Bounds on the spread of a π₁ hole in 3-chloropyridine

3-Chloropyridine, C₅H₄ClN, is the planar ring N–CH–C(Cl)–CH–CH–CH, numbered 1 to 6 in that order, with Cl7 on C3. The ring atoms lie on a circle in the yz plane, with z pointing from its centre to N1 and numbers increasing from +z towards +y, and outside bonds are radial. It has N1–C2 = 1.33, C2–C3 = 1.40, C3–C4 = 1.40, C4–C5 = 1.40, C5–C6 = 1.40, C6–N1 = 1.33, C3–Cl7 = 1.74 and C–H = 1.09 Å. Ĥ is the Coulomb Hamiltonian of 8 π electrons (50 more are frozen) in 7 orbitals: π₁² π₂² π₃² π₄² of Hartree–Fock (RHF) in cc-pVDZ, and the 3 virtual π combinations closest to the STO-3G space. Its rounded integrals define a finite-basis problem, not the continuum one. Energies are in eV, with totals counted from E(RHF) = −705.631 Eh. The Fock levels are π₁ −15.48 (21% on C3), π₂ −13.40 (65% on Cl7), π₃ −10.57 (35% on C4), π₄ −9.46 (24% each on C3 and C6), π₅ 5.35 (35% on C4), π₆ 5.63 (32% on C2) and π₇ 11.67 (18% each on C5 and C6). Percentages are uncertified weights of orbitals on atoms and, below, of vectors in excitations i → a of the RHF determinant (only the largest are listed).

ψ is the lowest of 490 ¹A′ states (in Cs). An electron is suddenly removed from π₁. Bound the probability F(t) that the ion is left less than t above ψ, from k Lanczos steps on the normalized hole state. Their diagonal and off-diagonal elements a_k and b_k are fixed by its first 2k energy moments (ψ comes from an untimed, verified diagonalization). Bounds are rounded outwards. Widths are taken from the printed bounds; other table entries, intermediate steps and diagnostics use unrounded values.

The π₁ spin orbital has occupation 0.9846, and its hole spreads over 784 ²A″ states with mean a₁ = 15.809, against Koopmans' 15.48. The variance, b₁² = 3.001², is 19% π₃ π₄ → π₆, 16% π₃² → π₅ and 11% π₂ π₄ → π₆. By Cantelli, F(12) ≤ 3.001²/(3.001² + 3.809²) < 0.384 and F(24) ≥ 8.191²/(3.001² + 8.191²) ≈ 0.881.

With a₂ = 22.301 and b₂ = 6.230, the orthonormal polynomials at t = 18 are p₁ = 2.191/3.001 = 0.7301 and p₂ = (−4.301×0.7301 − 3.001)/6.230 = −0.9857. So a line at 18 can hold at most 1/(1 + 0.7301² + 0.9857²) ≈ 0.400. It does so when the Lanczos matrix is extended to 3×3 with the diagonal element 18 − 6.230×0.7301/(−0.9857) ≈ 22.6, which gives the rounded weights 0.5750 at 13.7, 0.3992 at 18 and 0.0258 at 29. By the Chebyshev–Markov–Stieltjes inequalities, its weight below t, without and with that line, encloses the true one: F(18) is in [0.574, 0.975]. No gap is needed.

The chain goes on with (a, b) = (31.4, 7.7), (35.0, 12.9), …, and 32 steps take 15 ms. The table bounds F(t), and its last row the most that any cell of a fine partition of the energy axis can hold:
t | k = 1 | k = 2 | k = 4 | k = 8 | k = 16 | k = 32
12 | [0, 0.384] | [0, 0.192] | [0, 0.030] | [0, 0.007] | [0, 0.005] | [0, 0.001]
14 | [0, 0.734] | [0, 0.683] | [0, 0.642] | [0, 0.627] | [0.004, 0.531] | [0.026, 0.030]
15 | [0, 0.933] | [0.005, 0.915] | [0.310, 0.801] | [0.462, 0.764] | [0.606, 0.737] | [0.716, 0.718]
16 | [0.004, 1] | [0.181, 0.950] | [0.563, 0.825] | [0.620, 0.791] | [0.693, 0.747] | [0.716, 0.719]
17 | [0.136, 1] | [0.416, 0.964] | [0.645, 0.858] | [0.672, 0.825] | [0.710, 0.769] | [0.716, 0.740]
18 | [0.347, 1] | [0.574, 0.975] | [0.683, 0.904] | [0.701, 0.873] | [0.719, 0.828] | [0.735, 0.799]
20 | [0.660, 1] | [0.737, 0.992] | [0.743, 0.988] | [0.767, 0.978] | [0.807, 0.962] | [0.832, 0.940]
24 | [0.881, 1] | [0.882, 1] | [0.942, 0.997] | [0.954, 0.995] | [0.964, 0.993] | [0.967, 0.990]
any one line | ≤ 1 | ≤ 0.92 | ≤ 0.77 | ≤ 0.72 | ≤ 0.70 | ≤ 0.70

Diagonalization (uncertified) finds the main lines 0.69 at 14.20 (66% π₁ hole), 0.040 at 17.54 (28% π₃ π₄ → π₅), 0.058 at 18.73 (20% π₂ π₃ → π₅) and 0.052 at 20.52 (11% π₃ π₄ → π₇). The widest interval left, at t = 20, is 0.52 eV from the line at 20.52. By k = 32, at least 30% of the π₁ hole is provably outside its strongest line.

For each hole, the same bounds on F at a window's two ends bound the weight in it:
hole | occupation | a₁ | b₁ | k | heaviest Ritz line | window | weight in it
π₁ | 0.985 | 15.81 | 3.00 | 32 | 0.690 at 14.20 | 12 to 16 | [0.716, 0.718]
π₂ | 0.991 | 13.59 | 2.63 | 32 | 0.852 at 12.85 | 11 to 15 | [0.931, 0.932]
π₃ | 0.961 | 11.31 | 3.11 | 32 | 0.933 at 10.53 | 9 to 13 | [0.934, 0.935]
π₄ | 0.963 | 10.14 | 2.80 | 32 | 0.955 at 9.57 | 8 to 12 | [0.956, 0.957]